A Delsarte–Yudin test of orthogonal simplices with 5 and 6 vertices as a ground state of 1/r² on S⁸

N = 11 classical particles lie on the unit sphere in ℝ⁹, and r is the chord between two. The energy E sums 1/r² over all 55 pairs, and E₀ is its minimum. The candidate is the vertices of regular simplices of 5 and 6 points, centred at 0 in mutually orthogonal subspaces.

Bounds are rounded outwards (lower ones down, upper ones up). Unlike other decimals, differences from a bound (also as percentages) use its printed value.

The simplices contain 10 pairs with inner product −1/4 and 15 pairs with inner product −1/5, and the other 30 pairs are orthogonal.

With t = x·y = 1 − r²/2, a pair has f(t) = 1/(2 − 2t). The zonal polynomials of S⁸ are P₁ = t, P₂ = (9t² − 1)/8, P₃ = (11t³ − 3t)/8, P₄ = (143t⁴ − 66t² + 3)/80, P₅ = (39t⁵ − 26t³ + 3t)/16, … Decimals are calculated from unrounded values, and then rounded.
t | partners n (mean) | f | P₂ | P₃ | P₄ | P₅
−1/4 | 20/11 | 2/5 | −7/128 | 37/512 | −29/4096 | −391/16384
−1/5 | 30/11 | 5/12 | −2/25 | 8/125 | 23/3125 | −79/3125
0 | 60/11 | 1/2 | −1/8 | 0 | 3/80 | 0
So E/N = ½ Σ n f = 101/44. The candidate's structure factors S_k = 1 + Σ n P_k are S₁ = 0, S₂ = 1/1760, S₃ = 4179/3200, S₄ = 775517/640000, S₅ = 0.88766, so it's a 1-design. Any configuration's S_k are sums of squares, and for h = Σ c_k P_k,
2E/N = 11c₀ − h(1) + Σ n (f − h) + Σ_(k≥1) c_k S_k.
A bound needs h ≤ f and c₁, c₂, … ≥ 0.

Interpolating f at its own −1/4, −1/4, −1/5, −1/5, 0, 0 gives Newton coefficients 2/5, 8/25, 4/15, 2/9, 2/9, 2/9, and h = 101269/178200 + (5123/7800) P₁ + (16247/26325) P₂ + (313/675) P₃ + (304/1287) P₄ + (32/351) P₅. It proves E₀/N ≥ 1.8089, and misses the candidate by (c₂S₂ + c₃S₃ + c₄S₄ + c₅S₅)/2 ≈ 0.487.

In an ideal 2-design, the 10 partners would have Σt = −1, Σt² = 2/9. Radau quadrature puts them at −1 and the root of 81t + 7, with weights 0.15, 9.85. The divided differences of f at −1, −7/81, −7/81 are
order 0: 1/4, 81/176, 81/176
order 1: 81/352, 6561/15488
order 2: 6561/30976
Newton's products expand as
t + 1 = 1 + P₁
(t + 1)(t + 7/81) = 16/81 + (88/81) P₁ + (8/9) P₂
So h = 2021/3872 + (81/176) P₁ + (729/3872) P₂. The slack f − h = (6561/30976)(t + 1)(t + 7/81)²/(1 − t) is nonnegative on [−1, 1). Hence E₀/N ≥ (11c₀ − h(1))/2 = (11 × 2021/3872 − 103/88)/2, and
2.28551 ≤ E₀/N ≤ 2.29546.

These bounds differ by 0.00995, which is 1.6% of the 0.621 saved over random positions. Of the slack, 31.1% comes from t = −1/4, 25.0% from t = −1/5, 43.4% from t = 0 and 0.5% from S₂. The best of 100 numerical descents has the candidate's energy, to 0.01% of the gap, so its optimality is left open here.

Lower degrees give 2.272 (degree 1, contacts at −0.1).